Four spins coupled to two boson modes

X and Z are Pauli matrices, a string is a product of them, and a₁ and a₂ annihilate bosons. Enclose the lowest eigenvalue E₀ of
  (a) H = −2Z₂Z₃ − 2Z₂Z₄ − 2X₁ − 4X₂ − 2X₃ − 3X₄ + 4a₁†a₁ + (a₁ + a₁†)(Z₁ + Z₂ + Z₃ + Z₄) + a₂†a₂ + (a₂ + a₂†)(Z₂ + 2Z₄)
  (b) H = Z₂Z₃ − 2Z₂Z₄ − X₁ − 2X₂ − 2X₃ − 4X₄ + a₁†a₁ + (a₁ + a₁†)(Z₁ + 2Z₂ + Z₃ + Z₄) + 4a₂†a₂ + (a₂ + a₂†)(2Z₂ + Z₄)
  (c) H = Z₂Z₃ − Z₂Z₄ − 2X₁ − 3X₂ − 3X₃ − 4X₄ + a₁†a₁ + (a₁ + a₁†)(Z₁ + Z₂ + Z₃ + Z₄) + 2a₂†a₂ + (a₂ + a₂†)(Z₂ + 2Z₄)

Bounds are rounded outwards (lower ones down, upper ones up). Percentages come from the rounded numbers as printed.

(a) A mode of frequency ω that couples to a spin operator Q has ωa†a + (a + a†)Q = ω(a + Q/ω)†(a + Q/ω) − Q²/ω. The first term is nonnegative, and is dropped. Here Q²/ω is
  (Z₁ + Z₂ + Z₃ + Z₄)²/4 = 1 + (1/2)Z₁Z₂ + (1/2)Z₁Z₃ + (1/2)Z₁Z₄ + (1/2)Z₂Z₃ + (1/2)Z₂Z₄ + (1/2)Z₃Z₄, for a₁
  (Z₂ + 2Z₄)²/1 = 5 + 4Z₂Z₄, for a₂
so H ≥ −6 + K, with K = −(5/2)Z₂Z₃ − (13/2)Z₂Z₄ − 2X₁ − 4X₂ − 2X₃ − 3X₄ − (1/2)Z₁Z₂ − (1/2)Z₁Z₃ − (1/2)Z₁Z₄ − (1/2)Z₃Z₄. On any set of mutually anticommuting strings P, Σ⟨P⟩² ≤ 1, because the operator Σ⟨P⟩P has the mean Σ⟨P⟩² and squares to that same number. These inequalities can be added with weights. The weighted sets
  1 × {X₁, Z₁Z₂}
  1 × {X₁, Z₁Z₃}
  1 × {Z₂Z₃, X₂}
  3 × {Z₂Z₃, X₃}
  1 × {X₁, Z₁Z₄}
  6 × {Z₂Z₄, X₂}
  5 × {Z₂Z₄, X₄}
  1 × {X₃, Z₃Z₄}
add up to 4⟨Z₂Z₃⟩² + 11⟨Z₂Z₄⟩² + 3⟨X₁⟩² + 7⟨X₂⟩² + 4⟨X₃⟩² + 5⟨X₄⟩² + ⟨Z₁Z₂⟩² + ⟨Z₁Z₃⟩² + ⟨Z₁Z₄⟩² + ⟨Z₃Z₄⟩² ≤ 19. By Cauchy–Schwarz, with each squared coupling divided by its coefficient in that sum,
  ⟨K⟩² ≤ 19·((25/4)/4 + (169/4)/11 + 4/3 + 16/7 + 4/4 + 9/5 + (1/4)/1 + (1/4)/1 + (1/4)/1 + (1/4)/1) = 4502221/18480,
so E₀ ≥ −21.6086.

For an upper bound, give the spins (⟨Z⟩, ⟨X⟩) = (−0.6, 0.8), (−0.96, 0.28), (−0.8, 0.6), (−0.96, 0.28), so that ⟨Q⟩ is −3.32 for a₁ and −2.88 for a₂. A coherent state with a = −⟨Q⟩/ω adds −⟨Q⟩²/ω, and ⟨H⟩ = −2·(−0.96)·(−0.8) − 2·(−0.96)·(−0.96) − 2·0.8 − 4·0.28 − 2·0.6 − 3·0.28 − 0.25·11.0224 − 8.2944 = −19.1892.

Hence −21.6086 ≤ E₀ ≤ −19.1892, a gap of 13% of the trial energy's depth below the mean over all spin states with no bosons (at 0).

(b) Here Q²/ω is
  (Z₁ + 2Z₂ + Z₃ + Z₄)²/1 = 7 + 4Z₁Z₂ + 2Z₁Z₃ + 2Z₁Z₄ + 4Z₂Z₃ + 4Z₂Z₄ + 2Z₃Z₄, for a₁
  (2Z₂ + Z₄)²/4 = 5/4 + Z₂Z₄, for a₂
so H ≥ −33/4 + K, with K = −3Z₂Z₃ − 7Z₂Z₄ − X₁ − 2X₂ − 2X₃ − 4X₄ − 4Z₁Z₂ − 2Z₁Z₃ − 2Z₁Z₄ − 2Z₃Z₄. The weighted sets
  2 × {X₁, Z₁Z₂}
  2 × {X₂, Z₁Z₂}
  2 × {X₃, Z₁Z₃}
  3 × {Z₂Z₃, X₂}
  2 × {X₄, Z₁Z₄}
  7 × {Z₂Z₄, X₄}
  2 × {X₃, Z₃Z₄}
add up to 3⟨Z₂Z₃⟩² + 7⟨Z₂Z₄⟩² + 2⟨X₁⟩² + 5⟨X₂⟩² + 4⟨X₃⟩² + 9⟨X₄⟩² + 4⟨Z₁Z₂⟩² + 2⟨Z₁Z₃⟩² + 2⟨Z₁Z₄⟩² + 2⟨Z₃Z₄⟩² ≤ 20. By Cauchy–Schwarz,
  ⟨K⟩² ≤ 20·(9/3 + 49/7 + 1/2 + 4/5 + 4/4 + 16/9 + 16/4 + 4/2 + 4/2 + 4/2) = 4334/9,
so E₀ ≥ −30.1944.

For an upper bound, give the spins (⟨Z⟩, ⟨X⟩) = (1, 0), (1, 0), (0.96, 0.28), (0.96, 0.28), so that ⟨Q⟩ is 4.92 for a₁ and 2.96 for a₂. Then ⟨H⟩ = 0.96 − 2·0.96 − 2·0.28 − 4·0.28 − 24.2064 − 0.25·8.7616 = −29.0368.

Hence −30.1944 ≤ E₀ ≤ −29.0368, a gap of 4.0% of the trial energy's depth below the mean over all spin states with no bosons (at 0).

(c) Here Q²/ω is
  (Z₁ + Z₂ + Z₃ + Z₄)²/1 = 4 + 2Z₁Z₂ + 2Z₁Z₃ + 2Z₁Z₄ + 2Z₂Z₃ + 2Z₂Z₄ + 2Z₃Z₄, for a₁
  (Z₂ + 2Z₄)²/2 = 5/2 + 2Z₂Z₄, for a₂
so H ≥ −13/2 + K, with K = −Z₂Z₃ − 5Z₂Z₄ − 2X₁ − 3X₂ − 3X₃ − 4X₄ − 2Z₁Z₂ − 2Z₁Z₃ − 2Z₁Z₄ − 2Z₃Z₄. The weighted sets
  4 × {X₁, Z₁Z₂}
  1 × {X₁, Z₁Z₃}
  3 × {X₃, Z₁Z₃}
  2 × {Z₂Z₃, X₂}
  4 × {X₄, Z₁Z₄}
  5 × {Z₂Z₄, X₂}
  5 × {Z₂Z₄, X₄}
  4 × {X₃, Z₃Z₄}
add up to 2⟨Z₂Z₃⟩² + 10⟨Z₂Z₄⟩² + 5⟨X₁⟩² + 7⟨X₂⟩² + 7⟨X₃⟩² + 9⟨X₄⟩² + 4⟨Z₁Z₂⟩² + 4⟨Z₁Z₃⟩² + 4⟨Z₁Z₄⟩² + 4⟨Z₃Z₄⟩² ≤ 28. By Cauchy–Schwarz,
  ⟨K⟩² ≤ 28·(1/2 + 25/10 + 4/5 + 9/7 + 9/7 + 16/9 + 4/4 + 4/4 + 4/4 + 4/4) = 15308/45,
so E₀ ≥ −24.9440.

For an upper bound, give the spins (⟨Z⟩, ⟨X⟩) = (−0.96, 0.28), (−0.96, 0.28), (−0.96, 0.28), (−0.96, 0.28), so that ⟨Q⟩ is −3.84 for a₁ and −2.88 for a₂. Then ⟨H⟩ = (−0.96)·(−0.96) − (−0.96)·(−0.96) − 2·0.28 − 3·0.28 − 3·0.28 − 4·0.28 − 14.7456 − 0.5·8.2944 = −22.2528.

Hence −24.9440 ≤ E₀ ≤ −22.2528, a gap of 12% of the trial energy's depth below the mean over all spin states with no bosons (at 0).